One proton and six neutrons in the 0g9/2 shell with a delta force: bounds on the lowest I = 5/2, T = 5/2 level

One proton and six neutrons occupy one j = 9/2 orbit, a finite basis of 20 states, as in the simplest model of ⁸⁷Nb on a ⁸⁰Zr core. In MeV,
H = −2 n₀ − 1.03 n₁ − 0.48 n₂ − 0.45 n₃ − 0.25 n₄ − 0.36 n₅ − 0.15 n₆ − 0.4 n₇ − 0.08 n₈ − 0.73 n₉,
where n_J counts the pairs of angular momentum J = 0, …, 9 (isospin 1 for even J, 0 for odd). The pair energies are those of an attractive contact force, scaled and rounded. Bound E, the lowest of the ten levels with total spin I = 5/2 and isospin T = 5/2.

Bounds are rounded outwards (lower ones down, upper ones up), and the certificate's collected terms down. Gaps and percentages come from the printed numbers.

⟨H⟩ depends only on the mean n_J ≥ 0, so minimizing it under any conditions that every state obeys bounds E from below. There are 7·6/2 = 21 pairs, so E ≥ 21·(−2) = −42. Written as a sum over pairs, T² fixes Y = n₀ + n₂ + n₄ + n₆ + n₈ at T(T + 1)/2 + 3·7·5/8 = 35/2. Likewise I² fixes X = 2 n₁ + 6 n₂ + 12 n₃ + 20 n₄ + 30 n₅ + 42 n₆ + 56 n₇ + 72 n₈ + 90 n₉ at I(I + 1) + 7·5·j(j + 1) = 35/4 + 3465/4 = 875. These sum rules give −22.63, at n₀ = 175/18, n₈ = 70/9 and n₉ = 7/2.

The square of the rank-k multipole operator (k = 2, …, 9) can't be negative. Recoupled into pairs, it is G_k = 7 + 2 Σ R_k(J) n_J ≥ 0, with R_k(J) = −10(−1)^J{9/2 9/2 J; 9/2 9/2 k} (a 6j symbol). The isovector one (k ≥ 1) is G′_k = 21 + 2 (Σ_(J even) − 3 Σ_(J odd)) R_k(J) n_J ≥ 0. The SO(5) quasi-spin Casimir gives n₀ = [(7 − v)(19 − v)/4 + t(t + 1) − 35/4]/10 at seniority v and reduced isospin t. State counting allows (v, t) = (3, 3/2), (3, 1/2), (5, 5/2) and (5, 3/2), with n₀ = 11/10, 4/5, 7/10 and 1/5, so 1/5 ≤ n₀ ≤ 11/10.

Of these 19 inequalities the minimum violates eight. Each step imposes the violated one that raises the bound most. Only the closest runners-up are named, and bounds come from the unrounded minima.
1. Imposing n₀ ≤ 11/10 gives E ≥ −9.83, at n₀ = 11/10, n₂ ≈ 9.41, n₈ ≈ 6.99 and n₉ = 7/2. In its place, G₅ (which was −16) would give −13.82, G₃ (which was −18) would give −15.23 and G₉ (which was −12) would give −16.38.
2. G₃ = 7 − (6006 n₀ + 4550 n₁ + 2093 n₂ − 555 n₃ − 2429 n₄ − 2709 n₅ − 1120 n₆ + 1568 n₇ + 2940 n₈ − 1764 n₉)/3003 is −6.55 there. Imposing G₃ ≥ 0 gives E ≥ −9.24, at n₀ = 11/10, n₂ ≈ 6.974, n₆ ≈ 5.350, n₈ ≈ 4.076 and n₉ = 7/2. In its place, G₉ (which was −5.5) would give −9.42, G′₁ (which was −8.6) would give −9.69 and G₆ (which was −1.1) would give −9.74.
3. G₉ = 7 − (92378 n₀ − 75582 n₁ + 50388 n₂ − 27132 n₃ + 11628 n₄ − 3876 n₅ + 969 n₆ − 171 n₇ + 19 n₈ − n₉)/46189 is −2.92 there. Imposing G₉ ≥ 0 gives E ≥ −8.90, at n₀ = 11/10, n₁ ≈ 0.721, n₂ ≈ 5.35, n₆ ≈ 6.81, n₈ ≈ 4.24 and n₉ ≈ 2.78. In its place, G′₁ (which was −8.6) would give −8.96.
4. G₆ = 7 + (858 n₀ + 130 n₁ − 416 n₂ − 160 n₃ + 328 n₄ + 104 n₅ − 365 n₆ + 247 n₇ − 75 n₈ + 9 n₉)/429 is −2.25 there. Imposing G₆ ≥ 0 gives E ≥ −8.90, at n₀ = 11/10, n₁ ≈ 0.721, n₂ ≈ 5.11, n₄ ≈ 1.14, n₆ ≈ 5.35, n₈ ≈ 4.79 and n₉ ≈ 2.78.
Now all 19 hold. For a certificate, subtract the conditions with rounded multipliers, collect terms, and give all 21 pairs the lowest coefficient:
H ≥ H − 1.332 (11/10 − n₀) − 0.04767 G₃ − 0.1133 G₉ − 0.001065 G₆ − 0.8038 (Y − 35/2) − 0.00438 (X − 875)
≥ 15.2995 − 1.1520 n₀ − 1.1523 n₁ − 1.1523 n₂ − 0.5776 n₃ − 1.1523 n₄ − 0.5442 n₅ − 1.1523 n₆ − 0.6215 n₇ − 1.1523 n₈ − 1.1523 n₉
≥ 15.2995 − 21·1.1523 ≥ −8.90.
Leaving out one group at a time, the linear program falls to −10.55 without seniority, to −9.67 without the odd-rank G_k and by just 0.002 (before rounding) without the even-rank G_k, and can spare the G′_k.

Trial states in this sector bound E from above. One of greatest G₂, with n_J ≈ 0.66, 0.27, 3.01, 0.81, 4.10, 0.49, 3.73, 0.38, 6.01, 1.55, gives E ≤ −6.92. The best I = 5/2, T = 5/2 vector in 134 determinants (80 ms), with n_J ≈ 0.99, 0.19, 2.48, 0.65, 4.04, 0.76, 4.12, 0.55, 5.88, 1.35, gives E ≤ −7.22. The best vector's excess of 1.68 MeV over −8.90 comes from the certificate's terms (multiplier times value in the unrounded state), led by 0.6081·0.761 for n₅ (28%), 0.5747·0.648 for n₃ (22%), 0.5308·0.553 for n₇ (17%), 0.1133·1.97 for G₉ (13%) and 0.04767·3.37 for G₃ (10%).

For O of the form a†a†a† (T1) or a†a†a (T2), the three-body terms of O†O + OO† ≥ 0 cancel, which leaves 49 matrix conditions on the n_J, of size ≤ 10. Step 4 violates eleven, above all T2 at rank 15/2 and isospin 1/2. That one implies 20 n₀ + 23 n₁ − 57 n₂ + 17 n₃ + 79 n₄ + 34 n₅ − 12 n₆ + 27 n₇ − n₈ + 25 n₉ ≥ 0, where step 4 has −162, and this cut alone gives −8.90. With all 49, a minimum (uncertified) has n_J ≈ 1.10, 1.11, 3.32, 0.15, 3.37, 0.00, 3.87, 0.00, 5.83, 2.24.
conditions | E ≥ | gap | time
sum rules | −22.63 | 1078% | <1 ms
linear program | −8.90 | 117% | 2 ms
+ T1 | −8.90 | 117% | 30 ms
+ T2 | −8.54 | 92% | 90 ms
Gaps to the upper bound are shares of the 1.43 MeV of binding below −5.79, the mean energy of all T = 5/2 states. So −8.54 ≤ E ≤ −7.22 MeV, with the lower bound from the T2 row, whose own certificate isn't printed.

Nearby spins have these numbers of levels, two lower bounds and upper bound.
I | levels | linear program | + T1, T2 | E ≤
1/2 | 4 | −8.54 | −8.12 | −6.82
3/2 | 7 | −8.92 | −8.56 | −7.11
5/2 | 10 | −8.90 | −8.54 | −7.22
7/2 | 12 | −8.87 | −8.51 | −7.23
9/2 | 14 | −9.90 | −9.40 | −8.62
11/2 | 14 | −8.78 | −8.42 | −7.25
13/2 | 14 | −8.73 | −8.35 | −7.29
15/2 | 13 | −8.66 | −8.27 | −7.15
The lowest T = 5/2 level lies at or below −8.62. Run on all 17 possible spins, listed or not, the linear program leaves 3/2 ≤ I ≤ 15/2 for it, the least bound among the rest being −8.59 at I = 17/2. Adding T1 and T2 proves that I = 9/2, the least bound among the rest being −8.59 at I = 17/2, where only the linear program was run.